Temple's bound for an excited level of H₆⁵⁺ as a piece of the body-centred cubic lattice

Nuclei 1–6, each of charge 1, are fixed at (0,0,0), (0,0,2), (0,2,0), (1,1,1), (2,0,2) and (2,2,2), in units of 4/√3. An electron in ℝ³, at distances r₁, …, r₆ from them, has H = −½Δ − 1/r₁ − … − 1/r₆ in atomic units. We enclose the lowest level E that transforms like x+z under Cs, about the centroid, from a trial function's mean ⟨H⟩ and variance σ².

Bounds are rounded outwards (lower ones down, upper ones up), and gaps come from the printed numbers. Each basis's ⟨H⟩ and Eckart's numerator are rounded up, and ρ and Eckart's denominator down.

The point group Cs makes the sites within {1,5} and {3,6} equivalent. The distances, which the sums use unrounded, are
site | to 1 | to 2 | to 3 | to 4 | to 5 | to 6 | others' charge/distance, summed
1 | 0 | 4.62 | 4.62 | 4 | 6.53 | 8 | 0.961
2 | 4.62 | 0 | 6.53 | 4 | 4.62 | 6.53 | 0.989
3 | 4.62 | 6.53 | 0 | 4 | 8 | 6.53 | 0.898
4 | 4 | 4 | 4 | 0 | 4 | 4 | 1.25

All trial functions below have E's symmetry. If ρ is at most the next level of that symmetry, then ⟨(H−E)(H−ρ)⟩ ≥ 0, so E ≥ ⟨H⟩ − σ²/(ρ − ⟨H⟩) once ⟨H⟩ < ρ. Birman–Schwinger with N Sturmian shells on each of the 6 sites and a bounded tail certifies these floors under the first three such levels:
N | lowest | second | third | time
2 | −3.56 | −3.56 | −2.38 | 30 ms
4 | −2.02 | −2.01 | −1.41 | 30 ms
6 | −1.64 | −1.58 | −1.21 | 90 ms
8 | −1.56 | −1.46 | −1.14 | 0.4 s
11 | −1.524 | −1.418 | −1.106 | 4.2 s
So take ρ = −1.42.

As a first trial function u, add up
e^(−0.08rᵢ²) + 10e^(−0.4rᵢ²) + 8e^(−2.5rᵢ²) for i = 1, and its negative for i = 5;
e^(−0.08rᵢ²) + 3e^(−0.4rᵢ²) + 3e^(−2.5rᵢ²) for i = 3, and its negative for i = 6.
With T = −½Δ and V = T − H, normalized u has ⟨T⟩ = 0.5302, ⟨V⟩ = 1.9763, ‖Tu‖² = 0.955, 2⟨Tu,Vu⟩ = 3.417 and ⟨V²⟩ = 4.845. So ⟨H⟩ is in [−1.4462, −1.4461] and σ² = ‖Hu‖² − ⟨H⟩² ≈ 0.955 − 3.417 + 4.845 − 2.091, from unrounded integrals, is at most 0.292, which gives E ≥ −1.4462 − 0.292/0.0261 ≥ −12.7.

Now give each site Gaussians with exponents 0.008×2.5ʲ, j = 0–32 for s, 0–16 for p, 0–7 for d and 2–5 for f, and keep their combinations of that symmetry; the interval integrals take 39 s. Temple uses the Ritz vector, and Lehmann's bound is Temple's maximized over the basis, which grows in j or in angular momentum, whichever gives the smaller σ². The split is the percentage of σ² within 0.12 of a site, from 0.12 to 1.2, and beyond 1.2 (uncertified).
basis | size | ⟨H⟩ | σ² ≤ | split | Temple | Lehmann | its gap/(−E)
s, j≤4 | 10 | −1.407 | 0.268 | 32/51/17 | none | none | –
sp, j≤4 | 50 | −1.469 | 0.187 | 36/54/10 | −5.29 | −4.72 | 215%
sp, j≤7 | 80 | −1.507 | 0.155 | 84/14/2 | −3.29 | −2.83 | 88%
sp, j≤11 | 120 | −1.508 | 0.0337 | 92/2/6 | −1.90 | −1.84 | 22%
sp, j≤16 | 170 | −1.5084 | 0.00568 | 58/6/36 | −1.573 | −1.567 | 3.9%
sp, j≤21 | 180 | −1.5084 | 0.00282 | 15/12/73 | −1.541 | −1.535 | 1.8%
spd, j≤21 | 292 | −1.51005 | 0.000627 | 56/8/36 | −1.5171 | −1.5160 | 0.39%
spd, j≤26 | 302 | −1.51005 | 0.000327 | 16/16/68 | −1.5137 | −1.5128 | 0.18%
spdf, j≤26 | 382 | −1.510141 | 5.43×10⁻⁵ | 65/9/26 | −1.51075 | −1.51066 | 0.034%
spdf, j≤32 | 394 | −1.510141 | 2.38×10⁻⁵ | 20/21/59 | −1.51041 | −1.51032 | 0.012%
In the last row Temple's bound is 2.38×10⁻⁵/0.0901 ≈ 0.00026 under ⟨H⟩, and beats the Sturmian floor −1.524.

Raising the top exponent from 191 to 18626 divides σ² by 5.9 and lifts Temple's bound by 0.33, while the unrounded ⟨H⟩ moves by 6×10⁻⁶. A missing cusp costs variance in proportion to (charge × ψ)² at the site. The best ψ has |ψ| = 0.32 at {1,5}, |ψ| < 0.0001 at {2}, |ψ| = 0.15 at {3,6} and |ψ| < 0.0001 at {4}, which, counting every site, predicts shares of 82%, <1%, 18% and <1%; within 0.12 of the sites, the row sp, j≤11 has 82%, <1%, 18% and <1%.

Leaving out some of the 394 functions moves the two unrounded bounds as follows:
left out | ⟨H⟩ rises by | Lehmann falls by
j>11 | 6.2×10⁻⁶ | 0.29
exponents up to 0.02 | 2.2×10⁻⁷ | 4.5×10⁻⁶
p | 0.0025 | 0.057
d | 0.00077 | 0.0094
f | 9.0×10⁻⁵ | 0.0021
those on {1,5} | 0.044 | 0.14
those on {2} | 6.3×10⁻⁵ | 0.0015
those on {3,6} | 0.0082 | 0.0088
those on {4} | 0.00094 | 0.019

The second level's floor from N = 6, −1.58, is under E itself and can't serve as ρ. With ρ = −1.46 from N = 8, Temple's last gap would be 0.00047 in place of 0.00026. Lehmann's method with two levels under ρ = −1.11 gives E ≥ −1.51019. Its floor for the second level of this symmetry, with the second Ritz value, puts that level in [−1.395248, −1.395203], which is [0.114893, 0.114987] above E. By Eckart's inequality, at most (⟨H⟩ − E)/(ρ − E) ≤ 4.9×10⁻⁵/0.0901 ≤ 0.00055 of the last Ritz vector's squared norm lies outside the true state. Altogether −1.51019 ≤ E ≤ −1.510141.